Ground-state bootstrap of a soft mode with three components

On the whole of ℝ³, with ħ = 1, H = ½(p_x² + p_y² + p_z²) + V and
  V = (x² + y² + z²) − 0.25(x² + y² + z²)² + 0.25(x²y² + x²z² + y²z²) + 0.1(x² + y² + z²)³ + xyz.
Bound the ground energy E₀ on both sides.

Bounds, including derived ones, are rounded outwards (lower ones down, upper ones up). Widths and growth factors come from the printed numbers, and keep two significant digits.

Expanded, V = 0.1x⁶ + 0.3x⁴y² + 0.3x⁴z² + 0.3x²y⁴ + 0.6x²y²z² + 0.3x²z⁴ + 0.1y⁶ + 0.3y⁴z² + 0.3y²z⁴ + 0.1z⁶ − 0.25x⁴ − 0.25x²y² − 0.25x²z² − 0.25y⁴ − 0.25y²z² − 0.25z⁴ + xyz + x² + y² + z². The ground state is invariant under (y, z) → (−y, −z), (x, z) → (−x, −z), (y, z) → (z, y) and (x, y) → (y, x). The partial derivatives of V are
  V_x = 0.6x⁵ + 1.2x³y² + 1.2x³z² + 0.6xy⁴ + 1.2xy²z² + 0.6xz⁴ − x³ − 0.5xy² − 0.5xz² + yz + 2x
  V_y = 0.6x⁴y + 1.2x²y³ + 1.2x²yz² + 0.6y⁵ + 1.2y³z² + 0.6yz⁴ − 0.5x²y − y³ − 0.5yz² + xz + 2y
  V_z = 0.6x⁴z + 1.2x²y²z + 1.2x²z³ + 0.6y⁴z + 1.2y²z³ + 0.6z⁵ − 0.5x²z − 0.5y²z − z³ + xy + 2z
Stationarity, ⟨[H, O]⟩ = 0, gives
  O = xp_x: ⟨p_x²⟩ = 0.6⟨x⁶⟩ + 1.2⟨x⁴y²⟩ + 1.2⟨x⁴z²⟩ + 0.6⟨x²y⁴⟩ + 1.2⟨x²y²z²⟩ + 0.6⟨x²z⁴⟩ − ⟨x⁴⟩ − 0.5⟨x²y²⟩ − 0.5⟨x²z²⟩ + ⟨xyz⟩ + 2⟨x²⟩
So E₀ = ⟨ε⟩, with ε = 0.4x⁶ + 1.2x⁴y² + 1.2x⁴z² + 1.2x²y⁴ + 2.4x²y²z² + 1.2x²z⁴ + 0.4y⁶ + 1.2y⁴z² + 1.2y²z⁴ + 0.4z⁶ − 0.75x⁴ − 0.75x²y² − 0.75x²z² − 0.75y⁴ − 0.75y²z² − 0.75z⁴ + 2.5xyz + 2x² + 2y² + 2z².

Every state has ⟨O†O⟩ ≥ 0, and the ground state also has ⟨O†[H, O]⟩ ≥ 0, as O cannot lower its energy. For O = ∂_x + W, with a polynomial W, these are ⟨P⟩ ≥ 0 and ⟨N⟩ ≥ 0, where
  P = xV_x + W² − W_x, N = ½V_xx − 2WV_x + 0.5|∇W|², and likewise in the other variables.

From below:
  O = ∂_x + 1.4x + 0.22yz + 0.05x³ + 0.13xy² + 0.13xz²: P₁ = 0.6025x⁶ + 1.213x⁴y² + 1.213x⁴z² + 0.6169x²y⁴ + 1.2338x²y²z² + 0.6169x²z⁴ + 0.022x³yz + 0.0572xy³z + 0.0572xyz³ − 0.86x⁴ − 0.136x²y² − 0.136x²z² + 0.0484y²z² + 1.616xyz + 3.81x² − 0.13y² − 0.13z² − 1.4
  O = ∂_y + 1.4y + 0.22xz + 0.13x²y + 0.05y³ + 0.13yz²: P₂ = 0.6169x⁴y² + 1.213x²y⁴ + 1.2338x²y²z² + 0.6025y⁶ + 1.213y⁴z² + 0.6169y²z⁴ + 0.0572x³yz + 0.022xy³z + 0.0572xyz³ − 0.136x²y² + 0.0484x²z² − 0.86y⁴ − 0.136y²z² + 1.616xyz − 0.13x² + 3.81y² − 0.13z² − 1.4
  O = ∂_z + 1.4z + 0.22xy + 0.13x²z + 0.13y²z + 0.05z³: P₃ = 0.6169x⁴z² + 1.2338x²y²z² + 1.213x²z⁴ + 0.6169y⁴z² + 1.213y²z⁴ + 0.6025z⁶ + 0.0572x³yz + 0.0572xy³z + 0.022xyz³ + 0.0484x²y² − 0.136x²z² − 0.136y²z² − 0.86z⁴ + 1.616xyz − 0.13x² − 0.13y² + 3.81z² − 1.4
  ε − 0.49P₁ − 0.49P₂ − 0.49P₃ = 0.104775x⁶ + 0.303349x⁴y² + 0.303349x⁴z² + 0.303349x²y⁴ + 0.586314x²y²z² + 0.303349x²z⁴ + 0.104775y⁶ + 0.303349y⁴z² + 0.303349y²z⁴ + 0.104775z⁶ − 0.066836x³yz − 0.066836xy³z − 0.066836xyz³ − 0.3286x⁴ − 0.640436x²y² − 0.640436x²z² − 0.3286y⁴ − 0.640436y²z² − 0.3286z⁴ + 0.12448xyz + 0.2605x² + 0.2605y² + 0.2605z² + 2.058
This equals 2.05 + Σ vᵀGv, where the positive pivots of G's Gaussian elimination show that it is a sum of squares:
  v = (y², 1), G = [0.013, −0.0093; −0.0093, 0.008], pivots ≈ 0.013, 0.0013
  v = (xz², xy², x³, x), G = [0.115769, 0.110107, 0.1077745, −0.1725605; 0.110107, 0.109669, 0.1046595, −0.166773; 0.1077745, 0.1046595, 0.104775, −0.1643; −0.1725605, −0.166773, −0.1643, 0.2605], pivots ≈ 0.12, 0.0049, 0.0035, 8.3×10⁻⁵
  v = (yz², y³, x²y, xz, y), G = [0.112949, 0.1025295, 0.09513, −0.006908, −0.168118; 0.1025295, 0.104775, 0.09684, −0.012388, −0.1708; 0.09513, 0.09684, 0.09403, −0.010018, −0.1587; −0.006908, −0.012388, −0.010018, 0.004485, 0.01991; −0.168118, −0.1708, −0.1587, 0.01991, 0.2791], pivots ≈ 0.11, 0.012, 0.0045, 5.0×10⁻⁴, 2.1×10⁻⁴
  v = (z³, y²z, x²z, xy, z), G = [0.104775, 0.0952, 0.09379, −0.02651, −0.1643; 0.0952, 0.09829, 0.08792, −0.02103, −0.1521; 0.09379, 0.08792, 0.0878, −0.0234, −0.1499; −0.02651, −0.02103, −0.0234, 0.01051, 0.04233; −0.1643, −0.1521, −0.1499, 0.04233, 0.2605], pivots ≈ 0.10, 0.012, 0.0032, 0.0030, 1.9×10⁻⁴
Hence E₀ ≥ 2.05.

From above:
  O = ∂_x + 1.9x: N₄ = −2.28x⁶ − 4.56x⁴y² − 4.56x⁴z² − 2.28x²y⁴ − 4.56x²y²z² − 2.28x²z⁴ + 5.3x⁴ + 3.7x²y² + 3.7x²z² + 0.3y⁴ + 0.6y²z² + 0.3z⁴ − 3.8xyz − 9.1x² − 0.25y² − 0.25z² + 2.805
  O = ∂_y + 1.9y: N₅ = −2.28x⁴y² − 4.56x²y⁴ − 4.56x²y²z² − 2.28y⁶ − 4.56y⁴z² − 2.28y²z⁴ + 0.3x⁴ + 3.7x²y² + 0.6x²z² + 5.3y⁴ + 3.7y²z² + 0.3z⁴ − 3.8xyz − 0.25x² − 9.1y² − 0.25z² + 2.805
  O = ∂_z + 1.9z: N₆ = −2.28x⁴z² − 4.56x²y²z² − 4.56x²z⁴ − 2.28y⁴z² − 4.56y²z⁴ − 2.28z⁶ + 0.3x⁴ + 0.6x²y² + 3.7x²z² + 0.3y⁴ + 3.7y²z² + 5.3z⁴ − 3.8xyz − 0.25x² − 0.25y² − 9.1z² + 2.805
  −ε − 0.3N₄ − 0.3N₅ − 0.3N₆ = 0.284x⁶ + 0.852x⁴y² + 0.852x⁴z² + 0.852x²y⁴ + 1.704x²y²z² + 0.852x²z⁴ + 0.284y⁶ + 0.852y⁴z² + 0.852y²z⁴ + 0.284z⁶ − 1.02x⁴ − 1.65x²y² − 1.65x²z² − 1.02y⁴ − 1.65y²z² − 1.02z⁴ + 0.92xyz + 0.88x² + 0.88y² + 0.88z² − 2.5245
This is −2.62 plus a sum of squares, whose exact Gram blocks have sizes 4, 5, 5 and 4.
Hence E₀ ≤ 2.62.

Give weight 1 to x, y and z and weight 3 to each momentum. Both conditions, for all O up to a total weight, and stationarity, for products of two such O, form a semidefinite program in the moments. Its least and greatest ⟨H⟩ bound E₀, and its duals are checked exactly. The width between the bounds is relative to the zero-point energy, E₀ − min V ≈ 2.14.

constraints | free moments | lower | upper | width | seconds
⟨V⟩ with position moments only | 8 | −0.0001 | none | — | 0.03
weight 3, without ⟨O†[H, O]⟩ ≥ 0 | 8 | 2.060 | none | — | 0.06
weight 3 (23 operators) | 11 | 2.060 | 2.51 | 0.21 | 0.08
weight 4 (47 operators) | 22 | 2.121 | 2.175 | 0.025 | 0.2
weight 5 (86 operators) | 38 | 2.13885 | 2.1418 | 0.0014 | 0.6
weight 6 (150 operators) | 59 | 2.139283 | 2.139397 | 5.3×10⁻⁵ | 2
weight 7 (249 operators) | 92 | 2.13930873 | 2.13930905 | 1.5×10⁻⁷ | 5

Trial states give E₀ ≤ 2.154 (Hartree product) and E₀ ≤ 2.13930881 (24 oscillator states a variable). The bootstrap's upper bound passes the first at weight 5.

With constraints left out at weight 5, each bound's distance from the opposite end of the best interval, [2.13930873, 2.13930881], grows by the factor in brackets:

restriction | lower | upper
momenta appear in no product | 2.1330 (×14) | 2.45 (×120)
no O above weight 3 mixes variables | 2.102 (×81) | 2.37 (×93)
no O above weight 3 mixes three variables | 2.13848 (×1.8) | 2.1447 (×2.2)
⟨O†[H, O]⟩ ≥ 0 only to weight 4, stationarity kept | 2.13879 (×1.1) | 2.155 (×6.3)
⟨O†O⟩ only to weight 4 | 2.122 (×38) | 2.173 (×14)

The same constraints bound other means. The further columns are uncertified.

mean of | certified at weight 5 | a loose optimum at weight 3, without ⟨O†[H, O]⟩ ≥ 0 | Hartree product state
x² | [0.3152, 0.3165] | 0.33 | 0.31
x²y² | [0.09306, 0.09387] | 0.11 | 0.095
x⁴ | [0.2834, 0.2858] | 0.34 | 0.27
p_x² | [0.8028, 0.8046] | 0.76 | 0.81

The covariance of x² and y² is in [−0.0072, −0.0054], so they are anticorrelated. O = x − 0.09yz − 0.04x³ − 0.05xy² − 0.05xz² has zero mean, ⟨O[H, O]⟩ ≤ 0.4381 and ⟨O²⟩ ≥ 0.2778, so E₁ − E₀ ≤ 1.578 (diagonalization gives 1.575). The harmonic approximation min V + ½Σω, with min V ≈ 0 and ω ≈ 1.414, 1.414, 1.414, gives 2.121, which is provably too low.